Pairing of 25 active spin-½ atoms in shells of a 2:1 oblate trap: quasi-spin bounds

The model keeps seven levels at ε = 0, 1, 2, 3, 4, 5, 6 (in model units), with room for 1, 2, 4, 6, 9, 12, 16 time-reversed pairs. Of the 25 spin-½ atoms, one in level 3 stays unpaired (seniority 1), and its fixed energy 2 is left out. With p_j pairs in level j, and S₊ = Σ S_j₊ creating a pair in any state,
H = 2 p₂ + 4 p₃ + 6 p₄ + 8 p₅ + 10 p₆ + 12 p₇ − G S₊S₋, G = 0.1.
Bound the lowest energy E in this sector.

Bounds are rounded outwards (lower ones down, upper ones up), and the terms that go into them to the safe side. Gaps come from the printed numbers, unless stated otherwise.

Blocking leaves Ω = 1, 2, 3, 6, 9, 12, 16 places for 12 pairs. The levels are quasi-spins 1/2, 1, 3/2, 3, 9/2, 6, 8, with S_j₊S_j₋ = p_j(Ω_j − p_j + 1). The Fermi sea p = (1, 2, 3, 6, 0, 0, 0) gives E ≤ 52 − 0.1·(1·1 + 2·1 + 3·1 + 6·1) = 50.8. The total quasi-spin is ≤ 49/2, so its Casimir gives S₊S₋ ≤ 12·38 = 456 and E ≥ 52 − 0.1·456 = 6.4. The state φ that attains 456 fills each level to 12/49, and has energy (12/49)·436 − 45.6 ≤ 61.18.

Schur complement. The state φ draws 12 of 49 places without replacement, so its energy variance is (12·37/48)·[4352/49 − (436/49)²] ≤ 89.195. Orthogonal to φ the quasi-spin is ≤ 47/2, so S₊S₋ ≤ 11·37 and H ≥ 52 − 0.1·407 = 11.3. With φ's energy rounded down, the lower root of (61.175 − E)(11.3 − E) = 89.195 gives E ≥ 9.57.

Pair vibrations (RPA). Close the lowest three levels, with six pairs and energy 16. Let b = S_j₋/√Ω_j above and S_j₊/√Ω_j below. Then b†b is at most the number of excitations and [b, b†] ≤ 1, so Bogoliubov's sum of squares for true bosons, if stable, still bounds H from below. Give the bosons the coupling 0.056, and bound the other 0.044 of G by the Casimir. The modes solve
1/z + 2/(z − 2) + 3/(z − 4) + 6/(6 − z) + 9/(8 − z) + 12/(10 − z) + 16/(12 − z) = 1/0.056.
At z = 5.059 the left side is at most 0.1977 + 0.6539 + 2.8329 + 6.3762 + 3.0602 + 2.4287 + 2.3052 < 1/0.056, so this chemical potential is stable, and the roots below that are ≤ 0.067, 2.157 and 4.507. Their shifts from the closed levels give the zero-point energy, and the six extra pairs count at the chemical potential, so E ≥ 16 + 6·5.059 − (0.067 − 0) − (2.157 − 2) − (4.507 − 4) − 0.044·456 ≥ 25.55.

Two-level pieces. Write H as a sum of six pieces, each with one step of the spectrum and a share of G, so that E is at least the sum of their minima. With q pairs above level k, a piece is tridiagonal in q, for two quasi-spins that Perron–Frobenius makes maximal.
k | piece | quasi-spins | q | lowest ≥
1 | 2 q − 0.001 S₊S₋ | 1/2, 24 | 11 to 12 | 21.580
2 | 2 q − 0.001 S₊S₋ | 3/2, 23 | 9 to 12 | 17.654
3 | 2 q − 0.023 S₊S₋ | 3, 43/2 | 6 to 12 | 5.969
4 | 2 q − 0.035 S₊S₋ | 6, 37/2 | 0 to 12 | −2.870
5 | 2 q − 0.031 S₊S₋ | 21/2, 14 | 0 to 12 | −6.216
6 | 2 q − 0.009 S₊S₋ | 33/2, 8 | 0 to 12 | −2.550
Piece 1 has diagonal (21.581, 23.556) and off-diagonal −0.001·(√444). Shifted by −21.580, its pivots are 0.00100, 1.5 > 0.
Piece 2 has diagonal (17.655, 19.626, 21.601, 23.58) and off-diagonal −0.001·(√1110, √1584, √1260). Shifted by −17.654, its pivots are 0.00100, 0.862, 3.95, 5.9 > 0.
Piece 3 has diagonal (6.618, 7.813, 9.1, 10.479, 11.95, 13.513, 15.168) and off-diagonal −0.023·(√1554, √2880, √3780, √4080, √3630, 48). Shifted by −5.969, its pivots are 0.649, 0.577, 0.492, 0.447, 1.15, 5.87, 9.0 > 0.
Summing all six, E ≥ 33.56.

Barta. No off-diagonal element of H is positive, so E is at least the least local energy Hψ/ψ of any ψ > 0. With the amplitude Π x_j^p_j on each placement of the 12 pairs, Hψ/ψ = Σ 2ε_j p_j − G[12 + (Σ p_j/x_j)(Σ (Ω_j − p_j) x_j)]. For x = 1, 0.89, 0.81, 0.53, 0.28, 0.2, 0.16, the five lowest of the 5,195 fillings p and the highest are
(1, 2, 3, 6, 0, 0, 0): 52 − 0.1·(12 + 18.272·7.48) ≥ 37.13
(1, 2, 3, 0, 6, 0, 0): 64 − 0.1·(12 + 28.38·8.98) ≥ 37.31
(1, 2, 3, 5, 1, 0, 0): 54 − 0.1·(12 + 19.957·7.73) ≥ 37.37
(1, 2, 0, 0, 9, 0, 0): 76 − 0.1·(12 + 35.391·10.57) ≥ 37.39
(1, 2, 3, 1, 5, 0, 0): 62 − 0.1·(12 + 26.695·8.73) ≥ 37.49
(0, 0, 2, 6, 0, 0, 4): 92 − 0.1·(12 + 38.79·10.43) ≥ 50.34
So E ≥ 37.13.

The projected BCS state (S₁₊ + 0.72 S₂₊ + 0.47 S₃₊ + 0.26 S₄₊ + 0.15 S₅₊ + 0.097 S₆₊ + 0.07 S₇₊)¹²|blocked⟩/12! has a squared norm of about 1.61×10⁻⁶, the t¹² coefficient of (1 + t) (1 + 0.5184 t)² (1 + 0.2209 t)³ (1 + 0.0676 t)⁶ (1 + 0.0225 t)⁹ (1 + 0.009409 t)¹² (1 + 0.0049 t)¹⁶. It has ⟨p⟩ ≈ 0.935, 1.76, 2.27, 2.84, 2.01, 1.27, 0.918 and, from unrounded values, Σ 2ε_j⟨p_j⟩ ≤ 69.4008 and ⟨S₊S₋⟩ ≥ 282.1853, so E ≤ 69.4008 − 0.1·282.1853 ≤ 41.183. Barta's least and greatest local energies Hψ/ψ for a converged ψ > 0 (5,195 components, 0.2 s) give 41.148 ≤ E ≤ 41.149, with ⟨p⟩ ≈ 0.935, 1.76, 2.26, 2.90, 1.98, 1.24, 0.912. That upper bound is a gain of 9.651 on the sea, of which this projected state misses 0.35%.

The column G = 0.1 gives the gap from each lower bound above to 41.149, as a share of that gain. The other two use their own gains, and retuned, unrounded bounds.
method | G = 0.025 | G = 0.1 | G = 0.4 | time
Casimir | 13455% | 360% | 39% | <1 ms
Schur | 13933% | 327% | 26% | 2 ms
bosons | 3.5% | 162% | 24% | 0.2 s
two-level pieces | 478% | 79% | 3.3% | 0.3 s
Barta | 733% | 42% | 1.1% | 90 ms